Anisotropic chiral Rabi model with a cross-Kerr term: bounds on ⟨a†a⟩

A doublet (σz = ±1, σ₊ = σ₋† = |↑⟩⟨↓|) couples to untruncated oscillators a and b. In units of a's quantum,
H = a†a + 0.75b†b + 0.1a†a b†b + 1.5(aσ₊ + a†σ₋) + (b†σ₊ + bσ₋).
Enclose ⟨a†a⟩ in the lowest of the states that H connects to |0,1,↓⟩ (no quanta in a, one in b).

Bounds are rounded outwards (lower ones down, upper ones up), and pivots are rounded down. Widths come from the printed numbers.

aσ₊ annihilates |0,1,↓⟩, and b†σ₊ and a†σ₋ alternately generate |0,1,↓⟩, |0,2,↑⟩, |1,2,↓⟩, |1,3,↑⟩, |2,3,↓⟩, …. In this chain d(n) = ⟨n|H|n⟩ and β(n) = ⟨n−1|H|n⟩², counting sites from 0.
|j,j+1,↓⟩: d(2j) = j + 0.75(j+1) + 0.1j(j+1) = 0.1j² + 1.85j + 0.75, β(2j) = 2.25j.
|j,j+2,↑⟩: d(2j+1) = j + 0.75(j+2) + 0.1j(j+2) = 0.1j² + 1.95j + 1.5, β(2j+1) = j+2.
Thus d = 0.75, 1.5, 2.7, 3.55, 4.85, 5.8, 7.2, 8.25, … and β = 0, 2, 2.25, 3, 4.5, 4, 6.75, 5, ….

The lowest state is a trial state for H + εa†a, whose lowest level therefore obeys E(ε) ≤ E(0) + ε⟨a†a⟩. So E(0) is needed from above, and E(±ε) from below. The state ψ = (95, −100, 59, −30, 13, −5, 2) has Σψ² = 23604 and Σdψ² = 6768.75 + 15000 + 9398.7 + 3195 + 819.65 + 145 + 28.8 = 35355.9, and the links subtract 2(9500√2 + 5900√2.25 + 1770√3 + 390√4.5 + 65√4 + 10√6.75) ≥ 52668.1, so ⟨H⟩ ≤ (35355.9 − 52668.1)/23604 ≤ −0.7334. Its own value of a†a, (3481 + 900 + 338 + 50 + 12)/23604 ≈ 0.203, is no bound.

For ε = 0.05, d(2j) = 0.1j² + 1.9j + 0.75 and d(2j+1) = 0.1j² + 2j + 1.5. For any weight q > 0, a link can lower the energy by at most qψ(n)² + (β/q)ψ(n−1)², by a completed square. So H ≥ diag R, with R(n) = d(n) − q(n) − β(n+1)/q(n+1) and q(0) = 0. The weights q(2j) = 2j and q(2j+1) = 1.25(j+2) give
R(2j) = 0.1j² + 1.9j + 0.75 − 2j − 0.8 = 0.1j² − 0.1j − 0.05,
R(2j+1) = 0.1j² + 2j + 1.5 − 1.25(j+2) − 1.125 = 0.1j² + 0.75j − 2.125.
Beyond site 6, R(n) ≥ R(7) = 1.025 ≥ x = −0.7239, so there the pivots of H − x, eliminated inwards by p(n) = d(n) − x − β(n+1)/p(n+1), are at least q(n). From q(7) = 6.25, rounding down:
p(6): 8.0739 − 5/6.25 → 7.2739
p(5): 6.6239 − 6.75/7.2739 → 5.6959
p(4): 5.6739 − 4/5.6959 → 4.9716
p(3): 4.3239 − 4.5/4.9716 → 3.4187
p(2): 3.4739 − 3/3.4187 → 2.5963
p(1): 2.2239 − 2.25/2.5963 → 1.3572
p(0): 1.4739 − 2/1.3572 → 0.0002
All are positive, so E(0.05) ≥ −0.7239.

For ε = −0.05, d(2j) = 0.1j² + 1.8j + 0.75 and d(2j+1) = 0.1j² + 1.9j + 1.5. The same q gives R(2j) = 0.1j² − 0.2j − 0.05 and R(2j+1) = 0.1j² + 0.65j − 2.125. Beyond site 6, R(n) ≥ R(7) = 0.725 ≥ x = −0.7442, and from q(7) = 6.25:
p(6): 7.7942 − 5/6.25 → 6.9942
p(5): 6.4442 − 6.75/6.9942 → 5.4791
p(4): 5.4942 − 4/5.4791 → 4.7641
p(3): 4.2442 − 4.5/4.7641 → 3.2996
p(2): 3.3942 − 3/3.2996 → 2.4849
p(1): 2.2442 − 2.25/2.4849 → 1.3387
p(0): 1.4942 − 2/1.3387 → 0.0002
So E(−0.05) ≥ −0.7442.

Hence ⟨a†a⟩ ≥ (−0.7239 + 0.7334)/0.05 = 0.19 and ⟨a†a⟩ ≤ (−0.7334 + 0.7442)/0.05 = 0.216. With more digits in the energies, and ⟨a†a⟩ ≈ 0.203 as the scale:
last site kept | ε | lower | upper | width/⟨a†a⟩
3 | ±0.1 | −0.17 | 0.57 | 3.6
3 | ±0.01 | −3.40 | 3.79 | 35
3 | ±0.001 | −35.7 | 36.1 | 354
6 | ±0.1 | 0.192 | 0.216 | 0.12
6 | ±0.01 | 0.193 | 0.214 | 0.10
6 | ±0.001 | 0.11 | 0.30 | 0.94
11 | ±0.1 | 0.193 | 0.215 | 0.11
11 | ±0.01 | 0.2022 | 0.2044 | 0.011
11 | ±0.001 | 0.20315 | 0.20338 | 0.0011

The curvature −E″(0) ≈ 0.21 adds about 0.21|ε| to the width at small ε, while errors in the energies are divided by |ε|. From the row with last site 11 and ε = ±0.001, 0.20315 ≤ ⟨a†a⟩ ≤ 0.20338.